Pairing of 23 active neutrons in orbits of a spherical Nilsson potential: quasi-spin bounds

Above a frozen core, the model keeps three levels (0j15/2, 2d5/2, 1g7/2) at ε = 0, 1.5, 2.5 MeV, with room for 8, 3, 4 time-reversed pairs. Of the 23 neutrons, one in 1g7/2 stays unpaired (seniority 1), and its fixed energy 2.5 is left out. With p_j pairs in level j, and S₊ = Σ S_j₊ creating a pair in any state,
H = 3 p₂ + 5 p₃ − G S₊S₋, G = 0.2 MeV.
Bound the lowest energy E in this sector.

Bounds are rounded outwards (lower ones down, upper ones up), and the terms that go into them to the safe side. Gaps come from the printed numbers, unless stated otherwise.

Blocking leaves Ω = 8, 3, 3 places for 11 pairs. The levels are quasi-spins 4, 3/2, 3/2, with S_j₊S_j₋ = p_j(Ω_j − p_j + 1). The Fermi sea p = (8, 3, 0) gives E ≤ 9 − 0.2·(8·1 + 3·1) = 6.8. The total quasi-spin is ≤ 7, so its Casimir gives S₊S₋ ≤ 11·4 = 44 and E ≥ 9 − 0.2·44 = 0.2. The state φ that attains 44 fills each level to 11/14, and has energy (11/14)·24 − 8.8 ≤ 10.058.

Schur complement. The state φ draws 11 of 14 places without replacement, so its energy variance is (11·3/13)·[102/14 − (24/14)²] ≤ 11.0346. Orthogonal to φ the quasi-spin is ≤ 6, so S₊S₋ ≤ 10·3 and H ≥ 9 − 0.2·30 = 3. With φ's energy rounded down, the lower root of (10.0571 − E)(3 − E) = 11.0346 gives E ≥ 1.682.

Two-level pieces. Write H as a sum of two pieces, each with one step of the spectrum and a share of G, so that E is at least the sum of their minima. With q pairs above level k, a piece is tridiagonal in q, for two quasi-spins that Perron–Frobenius makes maximal.
k | piece | quasi-spins | q | lowest ≥
1 | 3 q − 0.088 S₊S₋ | 4, 3 | 3 to 6 | 6.9501
2 | 2 q − 0.112 S₊S₋ | 11/2, 3/2 | 0 to 3 | −1.7963
Piece 1 has diagonal (7.24, 9.712, 12.536, 15.712) and off-diagonal −0.088·(√96, √140, √108). Shifted by −6.9501, its pivots are 0.290, 0.197, 0.0961, 0.055 > 0.
Piece 2 has diagonal (−1.232, −0.576, 0.528, 2.08) and off-diagonal −0.112·(√33, √80, 9). Shifted by 1.7963, its pivots are 0.564, 0.487, 0.263, 0.0064 > 0.
Summing both, E ≥ 5.153.

Barta. No off-diagonal element of H is positive, so E is at least the least local energy Hψ/ψ of any ψ > 0. With the amplitude Π x_j^p_j on each placement of the 11 pairs, Hψ/ψ = Σ 2ε_j p_j − G[11 + (Σ p_j/x_j)(Σ (Ω_j − p_j) x_j)]. For x = 1, 0.508, 0.181, the five lowest of the 10 fillings p and the highest are
(8, 3, 0): 9 − 0.2·(11 + 13.9056·0.543) ≥ 5.289
(8, 0, 3): 15 − 0.2·(11 + 24.5746·1.524) ≥ 5.309
(5, 3, 3): 24 − 0.2·(11 + 27.4801·3) ≥ 5.311
(7, 1, 3): 18 − 0.2·(11 + 25.5431·2.016) ≥ 5.501
(6, 2, 3): 21 − 0.2·(11 + 26.5116·2.508) ≥ 5.501
(6, 3, 2): 19 − 0.2·(11 + 22.9553·2.181) ≥ 6.786
So E ≥ 5.289.

Cauchy–Schwarz. Here the hole ordering S₊S₋ = S₋S₊ + 8 does better. With weights w = 0.314, 0.287, 0.399 of sum 1, S₋S₊ ≤ Σ S_j₋S_j₊/w_j, so H ≥ Σ f_j(p_j) − 1.6 with convex f_j:
f₁ = −(0.2/0.314)(p + 1)(8 − p), increments −3.822, −2.548, −1.274, 0, 1.274, 2.548, 3.822, 5.096
f₂ = 3 p − (0.2/0.287)(p + 1)(3 − p), increments 2.303, 3.697, 5.091
f₃ = 5 p − (0.2/0.399)(p + 1)(3 − p), increments 4.499, 5.501, 6.504
The 11 smallest increments end at 5.091 (next: 5.096) and give p = (7, 3, 1), so E ≥ −5.0956 + 9 + 2.9949 − 1.6 ≥ 5.299.

The projected BCS state (S₁₊ + 0.42 S₂₊ + 0.12 S₃₊)¹¹|blocked⟩/11! has a squared norm of about 0.0123, the t¹¹ coefficient of (1 + t)⁸ (1 + 0.1764 t)³ (1 + 0.0144 t)³. It has ⟨p⟩ ≈ 7.79, 2.58, 0.631 and, from unrounded values, Σ 2ε_j⟨p_j⟩ ≤ 10.8905 and ⟨S₊S₋⟩ ≥ 25.23648, so E ≤ 10.8905 − 0.2·25.23648 ≤ 5.8433. Barta's least and greatest local energies Hψ/ψ for a converged ψ > 0 (10 components, 9 ms) give 5.8203 ≤ E ≤ 5.8204, with ⟨p⟩ ≈ 7.79, 2.59, 0.625. That upper bound is a gain of 0.9796 MeV on the sea, of which this projected state misses 2.3%.

The column G = 0.2 gives the gap from each lower bound above to 5.8204, as a share of that gain. The other two use their own gains, and retuned, unrounded bounds.
method | G = 0.05 | G = 0.2 | G = 0.8 | time
Casimir | 5767% | 574% | 50% | <1 ms
Schur | 7111% | 422% | 9.5% | <1 ms
two-level pieces | 111% | 68% | 1.4% | 8 ms
Barta | 174% | 54% | 1.3% | 10 ms
Cauchy–Schwarz | 0.27% | 53% | 27% | 20 ms